Building a superpotential for a Cornell potential with a Gaussian contact term for strangeonium, one function at a time

In the continuum in three dimensions, H = −2∇² + V(r), in GeV and GeV⁻¹, for two quarks of mass 0.5, with V(r) = −0.5/r + 0.18r + 0.2e^(−r²). Bound the lowest level E with ℓ = 2 and with ℓ = 4 by factorizing H. Errors are relative to the kinetic energy.

Bounds are rounded outwards (lower ones down, upper ones up). Errors come from the printed numbers, unless stated otherwise.

For ℓ = 2 and any φ(r), let A = d/dr − 3/r + φ. On reduced radial functions H = 2A†A + L, where L = V + 2(φ′ + 6φ/r − φ²), so E ≥ inf L (Barta), as A†A ≥ 0. If the solution of Au = 0 has a finite norm and energy, it gives the upper bound ⟨L⟩. Maximizing inf L is a convex problem. Of 32 candidate terms, each step adds the one that does best and can be rounded and proved in interval arithmetic, with near ties going to the shorter formula. A few of the others, picked by rank, are compared with it, using unrounded and uncertified optima. The tables give each step's bounds, L at a few radii, and the time to round and prove the lower bound. Errors are measured from the middle of the node count's interval.

1. Alone, √(2 + r) leaves an error of 10%. Using a constant instead would make it 2.2 times as large, and using 1/(20 + r) instead would make it 2.9 times as large. With φ = 0.2√(2 + r), L = −0.5/r − 0.16 + 0.1r + 2.4√(2 + r)/r + 0.2/√(2 + r) + 0.2e^(−r²) ≥ 1.557, tightest at r ≈ 6.3. Here u = r³ exp(−2(2 + r)^(3/2)/15).
2. Adding 1/(20 + r) removes 99% of the error. That gain would be 97% as large with e^(−0.1r), 85% with r e^(−0.5r) and under 1% with 1/r. With φ = 0.28782√(2 + r) − 7.307/(20 + r), L = −0.5/r − 0.3313614096 + 0.0143192952r + 3.45384√(2 + r)/r + 0.28782/√(2 + r) + 8.41240296√(2 + r)/(20 + r) − 87.684/(r(20 + r)) − 92.170498/(20 + r)² + 0.2e^(−r²) ≥ 1.61785, tightest at r ≈ 5.8 and 13. Here u = r³ (20 + r)^(7.307) exp(−0.19188(2 + r)^(3/2)).
3. Adding r/(4 + r²) removes 86% of the error. That gain would be 84% as large with r e^(−0.5r), 7.2% with √r and 3.3% with √(5 + r). With φ = 0.28703√(2 + r) − 7.154/(20 + r) − 0.02632r/(4 + r²), φ′ = 0.143515/√(2 + r) + 7.154/(20 + r)² + 0.02632(2 + r)(r − 2)/(4 + r²)² and L ≥ 1.618218, tightest at r ≈ 8.1.

A validated node count gives 1.618279277 < E < 1.618279278, with a kinetic energy near 0.599.
step | lower | error | upper | error | L(2) | L(4.3) | L(6) | L(8) | L(10) | time
1 | 1.557 | 10% | 1.6262 | 1.3% | 2.294 | 1.634 | 1.559 | 1.589 | 1.679 | 10 ms
2 | 1.61785 | 0.072% | 1.6182804 | 0.00019% | 1.6302 | 1.61834 | 1.61786 | 1.61803 | 1.61805 | 60 ms
3 | 1.618218 | 0.010% | 1.61827947 | 0.000032% | 1.62311 | 1.618221 | 1.618222 | 1.618219 | 1.618255 | 90 ms

Refitting without one term multiplies the final unrounded error by 750 (√(2 + r)), 140 (1/(20 + r)) and 7.0 (r/(4 + r²)). At step 3 the dual optimum (uncertified), the lowest-energy distribution that these terms can't rule out, puts probabilities 0.25, 0.28 and 0.47 at r ≈ 3.8, 5.2 and 8.0. Its ⟨r⟩ ≈ 6.17 and ⟨V⟩ ≈ 1.02 compare with the true 6.16 and 1.02.

For ℓ = 4, L = V + 2(φ′ + 10φ/r − φ²).

1. Alone, √(2 + r) leaves an error of 6.1%. Using a constant instead would make it 2.3 times as large, and using 1/(20 + r) instead would make it 3.3 times as large. With φ = 0.2√(2 + r), L = −0.5/r − 0.16 + 0.1r + 4√(2 + r)/r + 0.2/√(2 + r) + 0.2e^(−r²) ≥ 2.217, tightest at r ≈ 8.6. Here u = r⁵ exp(−2(2 + r)^(3/2)/15).
2. Adding r/√(400 + r²) removes 98% of the error. That gain would be 99% as large with e^(−0.05r). With φ = 0.06√(2 + r) + 1.1057r/√(400 + r²), L = −0.5/r − 0.0144 + 0.1728r + 1.2√(2 + r)/r + 0.06/√(2 + r) − 0.265368r√(2 + r)/√(400 + r²) + 24.3254/√(400 + r²) − 2.44514498r²/(400 + r²) − 2.2114r²/(400 + r²)^(3/2) + 0.2e^(−r²) ≥ 2.2645, tightest at r ≈ 6.2 and 9.9. Here u = r⁵ exp(−0.04(2 + r)^(3/2) − 1.1057√(400 + r²)).
3. Adding e^(−0.05r) removes 86% of the error. That gain would be 95% as large with a constant. With φ = 0.245√(2 + r) + 0.111r/√(400 + r²) − 0.32142e^(−0.05r), φ′ = 0.1225/√(2 + r) + 44.4/(400 + r²)^(3/2) + 0.016071e^(−0.05r) and L ≥ 2.26542, tightest at r ≈ 6.8 and 10.

A validated node count gives 2.265567538 < E < 2.265567539, with a kinetic energy near 0.797.
step | lower | error | upper | error | L(4) | L(6.5) | L(8.4) | L(10) | L(11) | time
1 | 2.217 | 6.1% | 2.2713 | 0.72% | 2.646 | 2.276 | 2.218 | 2.233 | 2.261 | 10 ms
2 | 2.2645 | 0.13% | 2.265580 | 0.0016% | 2.2781 | 2.2646 | 2.2650 | 2.2646 | 2.2652 | 50 ms
3 | 2.26542 | 0.019% | 2.26556776 | 0.000028% | 2.26810 | 2.26543 | 2.26546 | 2.26542 | 2.26547 | 0.1 s

At step 2 the dual optimum (uncertified), the lowest-energy distribution that these terms can't rule out, puts probabilities 0.3966 and 0.6034 at r ≈ 6.166 and 10.04. Its ⟨r⟩ ≈ 8.50 and ⟨V⟩ ≈ 1.47 compare with the true 8.51 and 1.47.

These factorizations alone put the excitation energy between 0.64714 and 0.64735.